Proving Temple's hypothesis for ¹Σ⁺, ³Σ⁺ and ³Π in two electrons on charges 5/2 and 5/4 at R = 0.6 bohr

Two electrons move in the continuum around fixed point charges: X(1) and X(2) are a distance R apart, where R = 0.6. In atomic units Ĥ = h₁ + h₂ + 1/r₁₂, with h = −∇²/2 − (5/2)/r_X(1) − (5/4)/r_X(2). Energies omit the Coulomb energy among the centres, (25/8)/0.6 ≈ 5.208. The point group is C∞v, of whose rotations about the z axis only multiples of 45° are used to sort the states. In each of the sectors ¹Σ⁺ (totally symmetric), ³Σ⁺ and ³Π (transforming like x), the levels are E₀ ≤ E₁ ≤ …, with each multiplet counted once. How much repulsion must a bound on E₁ keep for Temple's inequality to bound E₀?

Bounds are rounded outwards (lower ones and ρ down, upper ones up). Gaps and widths come from the printed numbers, and the gaps are rounded up.

For a normalized ψ of K symmetrized correlated Gaussians, λ = ⟨Ĥ⟩ is an upper bound and r = (Ĥ − λ)ψ is the residual. If λ < ρ ≤ E₁, then (Ĥ − E₀)(Ĥ − ρ) ≥ 0, which gives Temple's E₀ ≥ λ − ‖r‖²/(ρ − λ). Even with half its kinetic energy, h is certified to stay above −8.6. So with T the electrons' kinetic energy and any s > 0, Ĥ + c ≥ (T + s)/2 for c = 17.2 + s/2. Dividing the product by Ĥ + c discounts the residual's short wavelengths, and gives the weighted bound E₀ ≥ λ − μ(ρ + c)/(ρ − λ) for a certified μ ≥ 2⟨r|(T + s)⁻¹|r⟩. Both norms are rounded up far enough to cover the rounding of λ.

The states of h below −0.37 are counted by the eigenvalues above 1 of its Birman–Schwinger kernel. Expanding that in 1300 Sturmians, with a bound on the rest, shows that eigenvalue number 31 is at most 0.894, so there are only 30: 10×σ + 6×π + 3×δ + φ. Gaussian orbitals |i⟩ approximate those, and 5×σ + 3×π + δ more, marked °, allow for correlation. Bounds on their residuals prove h ≥ Σ eᵢ|i⟩⟨i| − 0.37(1 − P), where P projects on all 43. These are the main ones used below, with their radius about the centre of charge, their mean inverse distance from each kind of centre (which shows where they sit) and their e:

orbital | √⟨r²⟩ | ⟨1/r_X(1)⟩ | ⟨1/r_X(2)⟩ | e
1σ | 0.615 | 2.63 | 1.82 | −5.159
2σ | 1.30 | 1.10 | 1.25 | −1.988
1π | 1.55 | 0.86 | 0.82 | −1.660
3σ | 2.02 | 0.77 | 0.65 | −1.493
4σ | 3.3 | 0.46 | 0.49 | −0.841
2π | 3.0 | 0.42 | 0.42 | −0.787
3π | 3.7 | 0.39 | 0.38 | −0.753
6σ | 4.3 | 0.36 | 0.33 | −0.700
4π | 6.0 | 0.24 | 0.24 | −0.442
5π | 5.0 | 0.24 | 0.24 | −0.441
10σ | 7.4 | 0.21 | 0.20 | −0.405
11σ° | 3.8 | 0.59 | 0.73 | −0.138
7π° | 4.0 | 0.56 | 0.53 | −0.113
12σ° | 3.8 | 0.67 | 0.58 | −0.051
14σ° | 1.1 | 1.94 | 2.49 | 2.756
15σ° | 0.93 | 4.48 | 1.64 | 3.894

Without repulsion a configuration has its bare energy, the sum of its e. A state with an electron outside P is only known to lie above −5.159 − 0.37 = −5.529, a ceiling on every bound from these orbitals. Bazley's projection restores part of the repulsion: by Cauchy–Schwarz, 1/r₁₂ is at least the operator that is (Q r₁₂ Q)⁻¹ on a set Q of configurations and 0 elsewhere, so that replacement lowers every level. A bound is set either by an eigenvalue of the matrix inside Q or by something left outside. Q starts from the lowest two configurations. Each later step adds the lowest one outside if that holds the bound down, and otherwise the one that gains most at that step. The first few give a certificate: with their bare energies D on a diagonal and a rounded matrix M ≥ Q r₁₂ Q, completing squares in D + M⁻¹ − x leaves as many negative ones as there are eigenvalues below x. That is done with the exact M⁻¹ and shown rounded, without terms under 0.0005, and rounding M and x can leave it a little below the table's row for the same configurations. The conclusions use each table's last row, and not these short certificates. Each table also shows how far below λ the two bounds on E₀ fall with that ρ, rounded up.

¹Σ⁺ has 15·16/2 (σ⊗σ) + 9·10/2 (π⊗π) + 4·5/2 (δ⊗δ) + 1·2/2 (φ⊗φ) = 176 configurations. With K = 256 (42 s), λ = −8.72147549, ‖r‖² = 0.169, s = 5, c = 19.7 and μ = 6.31×10⁻⁷.

added to Q | its bare energy | ρ set by | ρ | ρ − λ | Temple gap | weighted gap
nothing |  | 1σ 2σ | −7.147 | 1.57447549 | 0.108 | 0.00000504
(1σ)² | −5.159 − 5.159 = −10.318 | 1σ 2σ | −7.147 | 1.57447549 | 0.108 | 0.00000504
1σ 2σ | −5.159 − 1.988 = −7.147 | 1σ 3σ | −6.652 | 2.06947549 | 0.0817 | 0.00000398
1σ 3σ | −5.159 − 1.493 = −6.652 | Q's matrix | −6.322 | 2.39947549 | 0.0705 | 0.00000352
1σ 4σ | −5.159 − 0.841 = −6.000 | Q's matrix | −6.303 | 2.41847549 | 0.0699 | 0.00000350
1σ 11σ° | −5.159 − 0.138 = −5.297 | Q's matrix | −6.289 | 2.43247549 | 0.0695 | 0.00000348
1σ 14σ° | −5.159 + 2.756 = −2.403 | Q's matrix | −6.274 | 2.44747549 | 0.0691 | 0.00000347
all 176 |  | Q's matrix | −6.213 | 2.50847549 | 0.0674 | 0.00000340

Dropping the repulsion already gives ρ > λ. For the first three, with x = −6.324:

rows of M | rows of M⁻¹, to four decimals | diagonal of D + M⁻¹ − x
0.780  −0.067  −0.213 | 1.3270  0.0652  0.1440 | −2.6670
−0.067  1.221  0.065 | 0.0652  0.8237  −0.0205 | 0.0007
−0.213  0.065  1.934 | 0.1440  −0.0205  0.5336 | 0.2056

The quadratic form is about −2.667(v₁ − 0.024v₂ − 0.054v₃)² + 0.213(v₃ − 0.080v₂)² + 0.0009v₂². Outside Q nothing is below 1σ 4σ at −6.000, so E₁ ≥ −6.324, against the table's −6.322.

³Σ⁺ has 15·14/2 (σ⊗σ) + 9·8/2 (π⊗π) + 4·3/2 (δ⊗δ) = 147 configurations. With K = 256 (37 s), λ = −6.359189, ‖r‖² = 0.207, s = 5, c = 19.7 and μ = 7.98×10⁻⁶.

added to Q | its bare energy | ρ set by | ρ | ρ − λ | Temple gap | weighted gap
nothing |  | 1σ 3σ | −6.652 | −0.292811 | no bound | no bound
1σ 2σ | −5.159 − 1.988 = −7.147 | Q's matrix | −6.443 | −0.083811 | no bound | no bound
1σ 3σ | −5.159 − 1.493 = −6.652 | Q's matrix | −6.143 | 0.216189 | 0.958 | 0.000501
1σ 6σ | −5.159 − 0.700 = −5.859 | Q's matrix | −6.133 | 0.226189 | 0.916 | 0.000479
1σ 12σ° | −5.159 − 0.051 = −5.210 | Q's matrix | −6.126 | 0.233189 | 0.888 | 0.000465
1σ 10σ | −5.159 − 0.405 = −5.564 | Q's matrix | −6.120 | 0.239189 | 0.866 | 0.000454
1σ 15σ° | −5.159 + 3.894 = −1.265 | Q's matrix | −6.116 | 0.243189 | 0.852 | 0.000446
all 147 |  | Q's matrix | −6.100 | 0.259189 | 0.799 | 0.000419

In this order it takes two configurations to lift ρ above λ. For the first three, with x = −6.134:

rows of M | rows of M⁻¹, to four decimals | diagonal of D + M⁻¹ − x
1.421  −0.048  −0.008 | 0.7044  0.0182  0.0038 | −0.3086
−0.048  1.969  −0.538 | 0.0182  0.5275  0.0702 | 0.0095
−0.008  −0.538  4.047 | 0.0038  0.0702  0.2564 | 0.5314

The quadratic form is about 0.531(v₃ + 0.007v₁ + 0.132v₂)² − 0.309(v₁ − 0.057v₂)² + 0.0012v₂². Outside Q nothing is below 1σ 4σ at −6.000, so E₁ ≥ −6.134, against the table's −6.133.

³Π has 15·9 (σ⊗π) + 9·4 (π⊗δ) + 4·1 (δ⊗φ) = 175 configurations. With K = 256 (55 s), λ = −6.126613, ‖r‖² = 0.192, s = 5, c = 19.7 and μ = 6.68×10⁻⁶. This ψ also reaches ³Φ, which Bazley's bound puts above −5.529.

added to Q | its bare energy | ρ set by | ρ | ρ − λ | Temple gap | weighted gap
nothing |  | 1σ 2π | −5.946 | 0.180613 | 1.07 | 0.000509
1σ 1π | −5.159 − 1.660 = −6.819 | 1σ 2π | −5.946 | 0.180613 | 1.07 | 0.000509
1σ 2π | −5.159 − 0.787 = −5.946 | 1σ 3π | −5.912 | 0.214613 | 0.895 | 0.000430
1σ 3π | −5.159 − 0.753 = −5.912 | Q's matrix | −5.607 | 0.519613 | 0.370 | 0.000182
1σ 7π° | −5.159 − 0.113 = −5.272 | 1σ 4π | −5.601 | 0.525613 | 0.366 | 0.000180
1σ 4π | −5.159 − 0.442 = −5.601 | 1σ 5π | −5.600 | 0.526613 | 0.365 | 0.000179
1σ 5π | −5.159 − 0.441 = −5.600 | Q's matrix | −5.599 | 0.527613 | 0.364 | 0.000179
all 175 |  | Q's matrix | −5.589 | 0.537613 | 0.358 | 0.000176

Dropping the repulsion already gives ρ > λ. For the first three, with x = −5.608:

rows of M | rows of M⁻¹, to four decimals | diagonal of D + M⁻¹ − x
1.595  −0.046  −0.443 | 0.6499  0.0090  0.0815 | −0.5611
−0.046  2.837  0.052 | 0.0090  0.3527  −0.0041 | 0.0147
−0.443  0.052  3.526 | 0.0815  −0.0041  0.2939 | −0.0101

The quadratic form is about −0.561(v₁ − 0.016v₂ − 0.145v₃)² + 0.0149(v₂ − 0.185v₃)² + 0.0012v₃². Outside Q nothing is below 1σ 4π at −5.601, so E₁ ≥ −5.608, against the table's −5.607.

Below, E₀ is enclosed by λ and the smallest gap. Separate Ritz calculations bound E₁ from above. The width of E₀'s enclosure is given relative to the ionization energy (the ion's ground energy, from a separate trial function, less this level's upper bound: −5.158 + 8.721 = 3.563 for ¹Σ⁺, −5.158 + 6.359 = 1.201 for ³Σ⁺, −5.158 + 6.126 = 0.968 for ³Π).

sector | leading configurations of E₀ → E₁ (uncertified) | E₀ | width | E₁ | E₁ − E₀
¹Σ⁺ | (1σ)² (97%) → 1σ 2σ (86%) | [−8.72147889, −8.72147549] | 0.000095% | [−6.213, −6.183] | [2.508, 2.539]
³Σ⁺ | 1σ 2σ (95%) → 1σ 3σ (94%) | [−6.359608, −6.359189] | 0.035% | [−6.1, −6.094] | [0.259, 0.266]
³Π | 1σ 1π (94%) → 1σ 3π (65%) | [−6.126789, −6.126613] | 0.018% | [−5.589, −5.582] | [0.537, 0.545]

The second Ritz value of ψ's Gaussians, −6.145 in ¹Σ⁺ and −5.574 in ³Π, is above E₁ and would be a false ρ. The lowest triplet is ³Σ⁺, as the same methods give ³Π ≥ −6.126789, ³Δ ≥ −5.580 and at least −5.529 in every other sector.